Partition function of an Ising ferromagnet on the Grötzsch graph

Spins σ = ±1 on sites a to k have H = −ΣJσσ′ over 20 bonds.
J = 1: ab, ad, ag, ai, bc, bf, bh, ce, cg, cj, de, df, dj, eh, ei, fk, gk, hk, ik, jk
Bound ln Z at kT = 2.

Bounds are rounded outwards (lower ones down, upper ones up), and the gaps between them come from the printed numbers.

As a trial state, keep only the tree ai, bh, cj, de, ei, fk, gk, hk, ik, jk. Correlations multiply along it, with t = tanh(1/2) = 0.4621, so the other bonds' J⟨σσ⟩ are: ab via ikh, t⁴; ad via ie, t³; ag via ik, t³; bc via hkj, t⁴; bf via hk, t³; ce via jki, t⁴; cg via jk, t³; df via eik, t⁴; dj via eik, t⁴; eh via ik, t³. Gibbs–Bogoliubov adds (5t³ + 5t⁴)/T to 11 ln 2 + 10 ln cosh(1/2), so ln Z ≥ 9.186. Retuning the tree's correlations gives 10.896, with ik moving most, to 0.997.

If a random tree contains each bond with probability ρ, then H is the mean of tree models with couplings J/ρ, and convexity bounds ln Z from above. With the two trees
ab, ad, ai, ce, cg, cj, df, eh, hk, ik
ag, bc, bf, bh, de, dj, ei, fk, gk, jk
equally likely, ln Z ≤ 11 ln 2 + 10 ln cosh(1) ≤ 11.963. Over all 38,642 spanning trees, ρ is the effective resistance: 66/139 on ab, ad, bc, ce, de; 69/139 on fk, gk, hk, ik, jk; 143/278 on ag, ai, bf, bh, cg, cj, df, dj, eh, ei. That gives 11.965.

Any n sites can hold Σρ ≤ n − 1, and within that limit the best ρ evens out |J|/ρ. The densest part is the whole graph, with Σ|J| = 20 for ten tree bonds. So ln Z ≤ 11 ln 2 + 10 ln cosh(1) ≤ 11.963, whatever the signs.

Splitting Z by the relative signs of some spins merges them into one, which feels the sum of their fields. Each line bounds one branch's ln Z with its own best ρ, after any constant ΣJσσ′/T among the merged spins.
a = f: field 2b + 2d + g + i + k; 10 ln 2 + 9 ln cosh(10/9) ≤ 11.6192
a = −f: field g + i − k; 10 ln 2 + 9 ln cosh(8/9) ≤ 10.0986
a = f = k: field 2b + 2d + 2g + h + 2i + j; 1/2 + 9 ln 2 + 8 ln cosh(19/16) ≤ 11.405
a = f = −k: field 2b + 2d − h − j; −1/2 + 9 ln 2 + 6 ln cosh(13/12) + 2 ln cosh(1/2) ≤ 8.971
a = −f = k: field 2g + h + 2i + j; −1/2 + 9 ln 2 + 2 ln cosh(1) + 6 ln cosh(11/12) ≤ 8.837
a = −f = −k: field −h − j; 1/2 + 9 ln 2 + 6 ln cosh(3/4) + 2 ln cosh(1/2) ≤ 8.529
a = f = k = c: field 3b + 2d + e + 3g + h + 2i + 2j; 1/2 + 8 ln 2 + 2 ln cosh(3/2) + 5 ln cosh(13/10) ≤ 11.149
a = f = k = −c: field b + 2d − e + g + h + 2i; 1/2 + 8 ln 2 + 3 ln cosh(7/6) + 2 ln cosh(1) + 2 ln cosh(1/2) ≤ 8.852
a = f = −k = c: field 3b + 2d + e + g − h; −1/2 + 8 ln 2 + ln cosh(3/2) + 3 ln cosh(7/6) + 3 ln cosh(1/2) ≤ 7.960
a = f = −k = −c: field b + 2d − e − g − h − 2j; −1/2 + 8 ln 2 + 2 ln cosh(5/4) + 3 ln cosh(1) + 2 ln cosh(1/2) ≤ 7.859
a = −f = k = c: field b + e + 3g + h + 2i + 2j; −1/2 + 8 ln 2 + ln cosh(3/2) + 6 ln cosh(1) ≤ 8.504
a = −f = k = −c: field −b − e + g + h + 2i; −1/2 + 8 ln 2 + 4 ln cosh(1) + 3 ln cosh(1/2) ≤ 7.141
a = −f = −k = c: field b + e + g − h; 1/2 + 8 ln 2 + 3 ln cosh(5/6) + 4 ln cosh(1/2) ≤ 7.466
a = −f = −k = −c: field −b − e − g − h − 2j; 1/2 + 8 ln 2 + ln cosh(1) + 4 ln cosh(7/8) + 2 ln cosh(1/2) ≤ 8.088
The table sums Z over these branches and those of further splits, giving each its own retuned tree for the lower bound. The spins are picked greedily for the upper bound, in an untimed search. Gaps are relative to ln Z − 11 ln 2, which by enumeration is 3.547.
spins merged | ln Z ≥ | ln Z ≤ | gap | time
af | 11.075 | 11.817 | 21% | 0.1 s
afk | 11.105 | 11.605 | 14% | 0.2 s
afkc | 11.136 | 11.442 | 8.6% | 0.3 s
afkce | 11.159 | 11.241 | 2.3% | 0.3 s
afkceb | 11.165 | 11.206 | 1.2% | 0.4 s
afkcebd | 11.171 | 11.172 | 0.028% | 0.1 s

Of ten rings of 4 bonds, none is frustrated; of 31 rings of 5 bonds, none is frustrated. Enumeration gives the levels −20 (×2), −14 (×10), −12 (×10), −10 (×22), … and ln Z = 11.172. Bethe's choice ρ = 1 gives 10.027, which the bounds already show to be too low. At other temperatures, without branching, ln Z is bounded as follows.
T | tree ≥ | exact | reweighted ≤
8 | 7.70 | 7.78 | 7.94
4 | 7.96 | 8.31 | 8.83
1 | 20.70 | 20.71 | 20.88
1/2 | 40.69 | 40.69 | 40.70